Building Bazley's bound for ¹Σg⁺, ³Σu⁺ and ¹Σu⁺ in Li₂⁴⁺ beside a charge −1 (line, R = 0.6 bohr)

Two electrons move in the continuum around fixed point charges: Li(1), X and Li(2) lie on a line in that order, with spacing R, where R = 0.6. In atomic units Ĥ = h₁ + h₂ + 1/r₁₂, with h = −∇²/2 − 3/r_Li(1) + 1/r_X − 3/r_Li(2). Energies omit the Coulomb energy among the centres, −2·3/0.6 + 9/1.2 = −2.5. The point group is D∞h, of whose rotations about the z axis only multiples of 45° are used to sort the states. In each of the sectors ¹Σg⁺ (totally symmetric), ³Σu⁺ (transforming like z) and ¹Σu⁺, the levels are E₀ ≤ E₁ ≤ …, with each multiplet counted once. Which configurations carry the lower bound on E₀?

Bounds are rounded outwards (lower ones down, upper ones up). Gaps and percentages come from the printed numbers.

The states of h below −0.96 are counted by the eigenvalues above 1 of its Birman–Schwinger kernel. Expanding that in 1518 Sturmians, with a bound on the rest, shows that eigenvalue number 15 is at most 0.961, so there are only 14: 4×σg + 2×σu + 2×πu + πg + δg. Gaussian orbitals |i⟩ approximate those, and 2×σg + σu + πg + πu more, marked °, allow for correlation. Bounds on their residuals prove h ≥ Σ eᵢ|i⟩⟨i| − 0.96(1 − P), where P projects on all 21. These are the main ones used below, with their radius about the centre of |charge|, their mean inverse distance from each kind of centre (which shows where they sit) and their e:

orbital | √⟨r²⟩ | ⟨1/r_Li(1)⟩ | ⟨1/r_X⟩ | e
1σg | 0.800 | 1.86 | 1.61 | −5.809
1σu | 0.895 | 1.95 | 1.35 | −4.911
2σg | 2.03 | 0.68 | 0.66 | −1.984
2σu | 2.3 | 0.63 | 0.55 | −1.654
3σg | 1.9 | 0.72 | 0.73 | −1.614
4σg | 3.9 | 0.36 | 0.35 | −1.011
5σg° | 1.8 | 1.15 | 1.25 | −0.728
3σu° | 1.8 | 1.64 | 1.05 | −0.633
6σg° | 2.1 | 1.77 | 1.06 | 0.137

Without repulsion a configuration has its bare energy, the sum of its e. A state with an electron outside P is only known to lie above −5.809 − 0.96 = −6.769, a ceiling on every bound from these orbitals. Bazley's projection restores part of the repulsion: by Cauchy–Schwarz, 1/r₁₂ is at least the operator that is (Q r₁₂ Q)⁻¹ on a set Q of configurations and 0 elsewhere, so that replacement lowers every level. A bound is set either by an eigenvalue of the matrix inside Q or by something left outside. Q starts from the lowest configuration. Each later step adds the lowest one outside if that holds the bound down, and otherwise the one that gains most at that step. The first few give a certificate: with their bare energies D on a diagonal and a rounded matrix M ≥ Q r₁₂ Q, completing squares in D + M⁻¹ − x leaves as many negative ones as there are eigenvalues below x. That is done with the exact M⁻¹ and shown rounded, without terms under 0.0005, and rounding M and x can leave it a little below the table's row for the same configurations. The conclusions use each table's last row, and not these short certificates.

¹Σg⁺ has 6·7/2 (σg⊗σg) + 3·4/2 (σu⊗σu) + 3·4/2 (πu⊗πu) + 2·3/2 (πg⊗πg) + 1·2/2 (δg⊗δg) = 37 configurations. From above, 256 correlated Gaussians give −10.4614, which leaves 1.1566 to recover from bare (1σg)².

added to Q | its bare energy | bound set by | E₀ ≥ | recovered
(1σg)² | −5.809 − 5.809 = −11.618 | Q's matrix | −10.642 | 84.4%
(1σu)² | −4.911 − 4.911 = −9.822 | Q's matrix | −10.593 | 88.6%
1σg 2σg | −5.809 − 1.984 = −7.793 | Q's matrix | −10.575 | 90.2%
1σg 6σg° | −5.809 + 0.137 = −5.672 | Q's matrix | −10.561 | 91.4%
1σg 4σg | −5.809 − 1.011 = −6.820 | Q's matrix | −10.549 | 92.4%
1σu 3σu° | −4.911 − 0.633 = −5.544 | Q's matrix | −10.546 | 92.7%
1σu 2σu | −4.911 − 1.654 = −6.565 | Q's matrix | −10.541 | 93.1%
all 37 |  | Q's matrix | −10.510 | 95.8%

For the first three, with x = −10.575:

rows of M | rows of M⁻¹, to four decimals | diagonal of D + M⁻¹ − x
1.024  −0.343  −0.209 | 1.1122  0.3372  0.1110 | 0.0692
−0.343  1.124  0.022 | 0.3372  0.9921  0.0240 | 1.7451
−0.209  0.022  2.028 | 0.1110  0.0240  0.5043 | 3.2863

The quadratic form is about 3.286(v₃ + 0.034v₁ + 0.007v₂)² + 1.745(v₂ + 0.193v₁)² + 0.0006v₁². Outside Q nothing is below 1σg 3σg at −7.423, so E₀ ≥ −10.575.

³Σu⁺ has 6·3 (σg⊗σu) + 3·2 (πu⊗πg) = 24 configurations. From above, 128 correlated Gaussians give −9.9535, which leaves 0.7665 to recover from bare 1σg 1σu.

added to Q | its bare energy | bound set by | E₀ ≥ | recovered
1σg 1σu | −5.809 − 4.911 = −10.720 | Q's matrix | −10.017 | 91.7%
1σu 5σg° | −4.911 − 0.728 = −5.639 | Q's matrix | −10.007 | 93.0%
1σu 3σg | −4.911 − 1.614 = −6.525 | Q's matrix | −9.994 | 94.7%
1σu 2σg | −4.911 − 1.984 = −6.895 | Q's matrix | −9.989 | 95.4%
1σg 3σu° | −5.809 − 0.633 = −6.442 | Q's matrix | −9.984 | 96.0%
1σg 2σu | −5.809 − 1.654 = −7.463 | Q's matrix | −9.977 | 96.9%
1σu 4σg | −4.911 − 1.011 = −5.922 | Q's matrix | −9.976 | 97.1%
all 24 |  | Q's matrix | −9.968 | 98.1%

For the first three, with x = −9.995:

rows of M | rows of M⁻¹, to four decimals | diagonal of D + M⁻¹ − x
1.423  −0.196  −0.185 | 0.7302  0.1092  0.0959 | 0.0052
−0.196  1.741  −0.491 | 0.1092  0.6342  0.1684 | 4.9902
−0.185  −0.491  1.969 | 0.0959  0.1684  0.5589 | 4.0289

The quadratic form is about 4.990(v₂ + 0.022v₁ + 0.034v₃)² + 4.023(v₃ + 0.023v₁)² + 0.0007v₁². Outside Q nothing is below 1σg 2σu at −7.463, so E₀ ≥ −9.995, against the table's −9.994.

¹Σu⁺ has 6·3 (σg⊗σu) + 3·2 (πu⊗πg) = 24 configurations. From above, 256 correlated Gaussians give −9.0107, which leaves 1.7093 to recover from bare 1σg 1σu.

added to Q | its bare energy | bound set by | E₀ ≥ | recovered
1σg 1σu | −5.809 − 4.911 = −10.720 | Q's matrix | −9.361 | 79.5%
1σg 2σu | −5.809 − 1.654 = −7.463 | Q's matrix | −9.341 | 80.7%
1σg 3σu° | −5.809 − 0.633 = −6.442 | Q's matrix | −9.306 | 82.7%
1σu 2σg | −4.911 − 1.984 = −6.895 | Q's matrix | −9.285 | 84.0%
1σu 6σg° | −4.911 + 0.137 = −4.774 | Q's matrix | −9.260 | 85.4%
1σu 4σg | −4.911 − 1.011 = −5.922 | Q's matrix | −9.243 | 86.4%
1σu 5σg° | −4.911 − 0.728 = −5.639 | Q's matrix | −9.233 | 87.0%
all 24 |  | Q's matrix | −9.171 | 90.6%

For the first three, with x = −9.309:

rows of M | rows of M⁻¹, to four decimals | diagonal of D + M⁻¹ − x
0.737  −0.176  −0.147 | 1.4302  0.1551  0.1819 | 0.0192
−0.176  2.303  −0.580 | 0.1551  0.4932  0.1872 | 2.3392
−0.147  −0.580  1.650 | 0.1819  0.1872  0.6881 | 3.5551

The quadratic form is about 3.555(v₃ + 0.051v₁ + 0.053v₂)² + 2.329(v₂ + 0.062v₁)² + 0.0008v₁². Outside Q nothing is below 1σu 2σg at −6.895, so E₀ ≥ −9.309, against the table's −9.306.

Taking out of the full Q every configuration with an orbital of one symmetry lowers the bounds by:

orbitals | ¹Σg⁺ | ³Σu⁺ | ¹Σu⁺
σg | 1.108 (to bare (1σg)²) | 0.752 (to bare 1σg 1σu) | 1.549 (to bare 1σg 1σu)
σu | 0.059 | 0.752 (to bare 1σg 1σu) | 1.549 (to bare 1σg 1σu)
πu | 0.017 | 0.003 | 0.031
πg | 0.003 | 0.003 | 0.031
δg | under 0.001 | unused | unused

The full bounds took 15 s. In the vector that attains each (uncertified), the slack comes from the projected repulsion and from replacing h by e. Those two parts reach from the unrounded bound up to that vector's own true energy, and so need not add up to the gap to the Gaussians' upper bound. That gap is also given relative to the ionization energy (the ion's ground energy, from a separate trial function, less this level's upper bound: −5.808 + 10.461 = 4.653 for ¹Σg⁺, −5.808 + 9.953 = 4.145 for ³Σu⁺, −5.808 + 9.010 = 3.202 for ¹Σu⁺).

sector | leading weights | true − projected repulsion | ⟨h₁ + h₂⟩ − bare | gap
¹Σg⁺ | (1σg)² 0.947, (1σu)² 0.047, 1σg 2σg 0.0023 | 1.0537 − 1.0018 = 0.0519 | 0.0041 | 0.0486 (1.0%)
³Σu⁺ | 1σg 1σu 0.997, 1σu 5σg° 0.00052, 1σu 3σg 0.00052 | 0.7550 − 0.7428 = 0.0122 | 0.0031 | 0.0145 (0.35%)
¹Σu⁺ | 1σg 1σu 0.980, 1σg 2σu 0.0071, 1σg 3σu° 0.0042 | 1.6370 − 1.4695 = 0.1675 | 0.0185 | 0.1603 (5.0%)